Gap of the spin-1 XXZ ferromagnet with kinks

An infinite spin-1 chain has H = Σhᵢ, with h = 1 − SᶻSᶻ′ − (3/5)(SˣSˣ′ + SʸSʸ′) + (4/5)(Sᶻ − Sᶻ′), where the prime marks the right site. Bound Δ, the infimum of the positive spectrum above the two polarized states and the kinks from down on the left to up on the right.

All bounds are rounded outwards (lower ones down, upper ones up). The percentage width comes from the printed bounds, as does the percentage after “at least”, which is rounded down.

Count Sᶻ + 1 particles on each site. A diagonal similarity turns −H into a Markov generator. A particle hops from a site with a to a neighbour with b at rate u(a)v(b) times 9/10 to the right and 1/10 to the left, where u(1…2) = 1, 2 and v(0…1) = 2, 1. By occupations, minus the generator has these nonzero blocks on one bond:
01 10 (and 1 more with this spectrum): [[1,−1], [−9,9]]/5, eigenvalues 0, 2
02 11 20: [[4,−4,0], [−9,10,−1], [0,−36,36]]/10, characteristic polynomial x(25x² − 125x + 118), eigenvalues 0, (25 − 3√17)/10, (25 + 3√17)/10
The largest eigenvalue of any block is at most 19/5. The slowest blocks on two bonds are
001 010 100 (and 1 more with this spectrum): [[1,−1,0], [−9,10,−1], [0,−9,9]]/5, eigenvalues 0, 7/5, 13/5
002 011 020 101 110 200 (and 1 more with this spectrum): [[4,−4,0,0,0,0], [−9,12,−1,−2,0,0], [0,−36,40,0,−4,0], [0,−18,0,20,−2,0], [0,0,−9,−18,28,−1], [0,0,0,0,−36,36]]/10, characteristic polynomial x(x − 2)(625x⁴ − 7500x³ + 31650x² − 54100x + 29757), eigenvalues 0, 1.04, 2, 2.70, 3.79, …
012 021 102 111 120 201 210: [[4,−2,−2,0,0,0,0], [−18,22,0,−4,0,0,0], [−18,0,22,−4,0,0,0], [0,−9,−9,20,−1,−1,0], [0,0,0,−36,38,0,−2], [0,0,0,−36,0,38,−2], [0,0,0,0,−18,−18,36]]/10, characteristic polynomial x(5x − 11)(5x − 19)(625x⁴ − 7500x³ + 31825x² − 55950x + 33448), eigenvalues 0, 1.27, 11/5, 2.72, 3.28, …

Upper bounds. A lone particle or hole has the band w(1 − (3/5)cos k), with w = 2, so Δ ≤ 4/5. A kink's sector has exactly one zero mode, so by min–max the second level of any truncation is at least Δ. The configurations …0022…, …001122…, …0010122…, …002022…, …0012122… give [[4,−4,0,0,0], [−9,14,−2,−1,−2], [0,−18,24,0,0], [0,−36,0,44,0], [0,−18,0,0,24]]/10, whose lowest level is about 0.0329 and whose second is at most 1.18. A droplet, a few particles in the empty chain or holes in the full one, has no zero mode, so its first level counts. It is taken up to translation, at k = 0. Keeping more and more configurations, and leaving out sectors that repeat a last bound:
sector of | configurations kept | Δ ≤ | seconds, including any abandoned larger truncations
…0022… | 5, 19, 147 | 1.18, 0.856, 0.7508 | 1
…00122… | 6, 22, 164 | 1.62, 0.986, 0.818 | 0.6
…00200… | 3, 5, 9, 15, 31 | 1.74, 1.56, 1.52, 1.51, 1.51 | 0.04
…002100… | 8, 19, 53, 134, 526 | 2.26, 2.11, 2.09, 2.09, 2.09 | 1

Lower bounds. Let εₘ be the least nonzero level of m consecutive terms with open ends. Terms more than 1 apart commute, so their products are ≥ 0, and ‖h‖ ≤ 19/5. Squaring the block and adding its translates, as Knabe did, then gives Δ ≥ (mεₘ − 19/5)/(m − 1). Gosset and Mozgunov's weights j(m + 1 − j) on the terms give (28/27)(ε₆ − 57/140) at m = 6. More flexibly, a semidefinite program makes Σᵢⱼhᵢhⱼ/(m − |i − j|) − γΣhᵢ/m + Y⊗1 − 1⊗Y ≥ 0 on the block, where Y acts on the excited states of m − 1 terms, within each class of strings that they connect. Over all translates Y cancels and only distant products are missing, so H² ≥ γH and Δ ≥ γ.
m | largest matrix | εₘ ≥ | particles in it | Knabe | Gosset–Mozgunov | unknowns in Y | γ | seconds
2 | 7 | 1.042 | 2 | none | none | 5 | 0.725 | 0.02
3 | 19 | 0.8929 | 4 | none | none | 57 | 0.736 | 0.05
4 | 51 | 0.8404 | 4 | none | 0.0957 | 513 | 0.7431 | 0.3
5 | 141 | 0.8002 | 6 | 0.0502 | 0.281 | 4355 | 0.7437 | 19
6 | 393 | 0.7831 | 6 | 0.179 | 0.389 | – | not run | 0.5

What mattered at m = 4. Each version of that inequality is limited by a worst block state (uncertified), whose products at distance 0, 1, … add up to about the best γ, in units of its energy. With Y = 0 it has 10, 40, 40, 10% of its energy on successive terms (averaged over degenerate states), whereas Y forces equal shares.
version | % of its energy in the leading parts of h, by particles n on the bond | products by distance | γ
Y = 0 | n = 2: 55.2, n = 1: 22.4, n = 3: 22.4 | 1.611, −1.016, 0.002, ≈0 | 0.596
no products beyond distance 1 | n = 2: 40, n = 1: 30, n = 3: 30 | 1.707, −0.966 | 0.740
full | n = 2: 40, n = 1: 30, n = 3: 30 | 1.713, −0.971, 0.001, ≈0 | 0.7431

So 0.7437 ≤ Δ ≤ 0.7508, a width of 0.95% of the upper bound. The sector of …0022… therefore has a level at least 6.1% below the lone particle's and hole's bands.